Two protons and five neutrons in the 0g9/2 shell with a schematic force: bounds on the lowest I = 27/2, T = 3/2 level

Two protons and five neutrons occupy one j = 9/2 orbit, a finite basis of 20 states. In MeV,
H = −2 n₀ + 2 n₁ + 2 n₂ − 2 n₃ + n₄ + 3 n₅ + 3 n₆ − n₇ − 3 n₉,
where n_J counts the pairs of angular momentum J = 0, …, 9 (isospin 1 for even J, 0 for odd). Bound E, the lowest of the 19 levels with total spin I = 27/2 and isospin T = 3/2.

Bounds are rounded outwards (lower ones down, upper ones up), and the certificate's collected terms down. Gaps and percentages come from the printed numbers.

⟨H⟩ depends only on the mean n_J ≥ 0, so minimizing it under any conditions that every state obeys bounds E from below. There are 7·6/2 = 21 pairs, so E ≥ 21·(−3) = −63. Written as a sum over pairs, T² fixes Y = n₀ + n₂ + n₄ + n₆ + n₈ at T(T + 1)/2 + 3·7·5/8 = 15. Likewise I² fixes X = 2 n₁ + 6 n₂ + 12 n₃ + 20 n₄ + 30 n₅ + 42 n₆ + 56 n₇ + 72 n₈ + 90 n₉ at I(I + 1) + 7·5·j(j + 1) = 783/4 + 3465/4 = 1062. These sum rules give −33.50, at n₀ = 31/4, n₈ = 29/4 and n₉ = 6.

The square of the rank-k multipole operator (k = 2, …, 9) can't be negative. Recoupled into pairs, it is G_k = 7 + 2 Σ R_k(J) n_J ≥ 0, with R_k(J) = −10(−1)^J{9/2 9/2 J; 9/2 9/2 k} (a 6j symbol). The isovector one (k ≥ 1) is G′_k = 21 + 2 (Σ_(J even) − 3 Σ_(J odd)) R_k(J) n_J ≥ 0. The SO(5) quasi-spin Casimir gives n₀ = [(7 − v)(19 − v)/4 + t(t + 1) − 15/4]/10 at seniority v and reduced isospin t. State counting allows (v, t) = (5, 3/2), (5, 1/2) and (7, 3/2), with n₀ = 7/10, 2/5 and 0, so n₀ ≤ 7/10.

Of these 18 inequalities the minimum violates seven. Each step imposes the violated one that raises the bound most. Only the closest runners-up are named, and bounds come from the unrounded minima.
1. Imposing n₀ ≤ 7/10 gives E ≥ −12.64, at n₀ = 7/10, n₃ = 6, n₄ ≈ 0.762 and n₈ = 176/13. In its place, G₅ (which was −11) would give −18.83, G₇ (which was −8.8) would give −21.51 and G₃ (which was −12) would give −21.82.
2. G₄ = 7 + (2574 n₀ + 1534 n₁ + 39 n₂ − 1041 n₃ − 1051 n₄ − 51 n₅ + 984 n₆ + 664 n₇ − 1116 n₈ + 324 n₉)/1287 is −8.8 there. Imposing G₄ ≥ 0 gives E ≥ −7.89, at n₀ = 7/10, n₂ ≈ 2.40, n₄ ≈ 6.72, n₈ ≈ 5.18 and n₉ = 6. In its place, G₃ (which was −5.9) would give −11.68 and G′₅ (which was −3.0) would give −12.17.
3. G′₁ = 21 − (198 n₀ − 570 n₁ + 174 n₂ − 450 n₃ + 118 n₄ − 234 n₅ + 30 n₆ + 78 n₇ − 90 n₈ + 486 n₉)/99 is −17.4 there. Imposing G′₁ ≥ 0 gives E ≥ −7.21, at n₀ = 7/10, n₂ ≈ 4.274, n₃ ≈ 1.377, n₄ ≈ 2.271, n₈ ≈ 7.755 and n₉ ≈ 4.623.
4. G₃ = 7 − (6006 n₀ + 4550 n₁ + 2093 n₂ − 555 n₃ − 2429 n₄ − 2709 n₅ − 1120 n₆ + 1568 n₇ + 2940 n₈ − 1764 n₉)/3003 is −0.16 there. Imposing G₃ ≥ 0 gives E ≥ −7.17, at n₀ = 7/10, n₂ ≈ 4.20, n₃ ≈ 1.38, n₄ ≈ 2.34, n₆ ≈ 0.0398, n₈ ≈ 7.72 and n₉ ≈ 4.62.
Now all 18 hold. For a certificate, subtract the conditions with rounded multipliers, collect terms, and give all 21 pairs the lowest coefficient:
H ≥ H − 6.617 (7/10 − n₀) − 1.463 G₄ − 0.1523 G′₁ − 0.2457 G₃ − 3.856 (Y − 15) + 0.01552 (X − 1062)
≥ 21.5666 − 1.3690 n₀ − 0.2174 n₁ − 1.3683 n₂ − 1.3681 n₃ − 1.3681 n₄ + 2.9419 n₅ − 1.3683 n₆ − 0.6374 n₇ − 1.3679 n₈ − 1.3682 n₉
≥ 21.5666 − 21·1.3690 ≥ −7.19. The unrounded certificate, which isn't printed, proves the stronger −7.17.
Leaving out one group at a time, the linear program falls to −15.63 without seniority, to −11.68 without the even-rank G_k, to −7.89 without the G′_k and to −7.21 without the odd-rank G_k.

Trial states in this sector bound E from above. One of greatest G₂, with n_J ≈ 0.27, 0.39, 2.37, 0.73, 2.58, 0.48, 2.96, 1.16, 6.82, 3.24, gives E ≤ 5.52. The best I = 27/2, T = 3/2 vector in 67 determinants (30 ms), with n_J ≈ 0.43, 0.24, 1.60, 0.89, 3.26, 0.41, 2.97, 1.40, 6.74, 3.06, gives E ≤ 3.89. The best vector's excess of 11.08 MeV over −7.19 comes from the certificate's terms (multiplier times value in the unrounded state), led by 1.463·2.72 for G₄ (36%), 6.617·0.270 for (7/10 − n₀) (16%), 4.3109·0.411 for n₅ (16%), 0.1523·8.98 for G′₁ (12%) and 0.7316·1.40 for n₇ (9%).

For O of the form a†a†a† (T1) or a†a†a (T2), the three-body terms of O†O + OO† ≥ 0 cancel, which leaves 49 matrix conditions on the n_J, of size ≤ 10. Step 4 violates 15, above all T2 at rank 3/2 and isospin 1/2. That one implies 41 n₀ + 37 n₁ + 3 n₂ − 3 n₃ + 2 n₄ + 25 n₅ + 86 n₆ + 30 n₇ − 54 n₈ + 33 n₉ ≥ 0, where step 4 has −219, and this cut alone gives −5.51. With all 49, a minimum (uncertified) has n_J ≈ 0.70, 0.00, 1.79, 1.38, 3.46, 0.00, 2.28, 0.99, 6.77, 3.64.
conditions | E ≥ | gap | time
sum rules | −33.50 | 387% | <1 ms
linear program | −7.17 | 115% | 2 ms
+ T1 | −7.15 | 114% | 20 ms
+ T2 | −2.16 | 63% | 50 ms
Gaps to the upper bound are shares of the 9.65 MeV of binding below 13.54, the mean energy of all T = 3/2 states. So −2.16 ≤ E ≤ 3.89 MeV, with the lower bound from the T2 row, whose own certificate isn't printed.

Nearby spins have these numbers of levels, two lower bounds and upper bound.
I | levels | linear program | + T1, T2 | E ≤
19/2 | 43 | −8.79 | −3.57 | 5.82
21/2 | 38 | −10.96 | −3.72 | 3.21
23/2 | 31 | −9.67 | −3.53 | 3.37
25/2 | 26 | −10.17 | −3.43 | 3.30
27/2 | 19 | −7.17 | −2.16 | 3.89
29/2 | 15 | −7.62 | −2.31 | 3.48
31/2 | 10 | −8.10 | −2.43 | 3.05
33/2 | 7 | −8.61 | −2.44 | 3.00
A further trial vector, of unrestricted spin, puts the lowest T = 3/2 level at or below 2.48. Run on all 21 possible spins, listed or not, the linear program excludes none. Adding T1 and T2 excludes no more.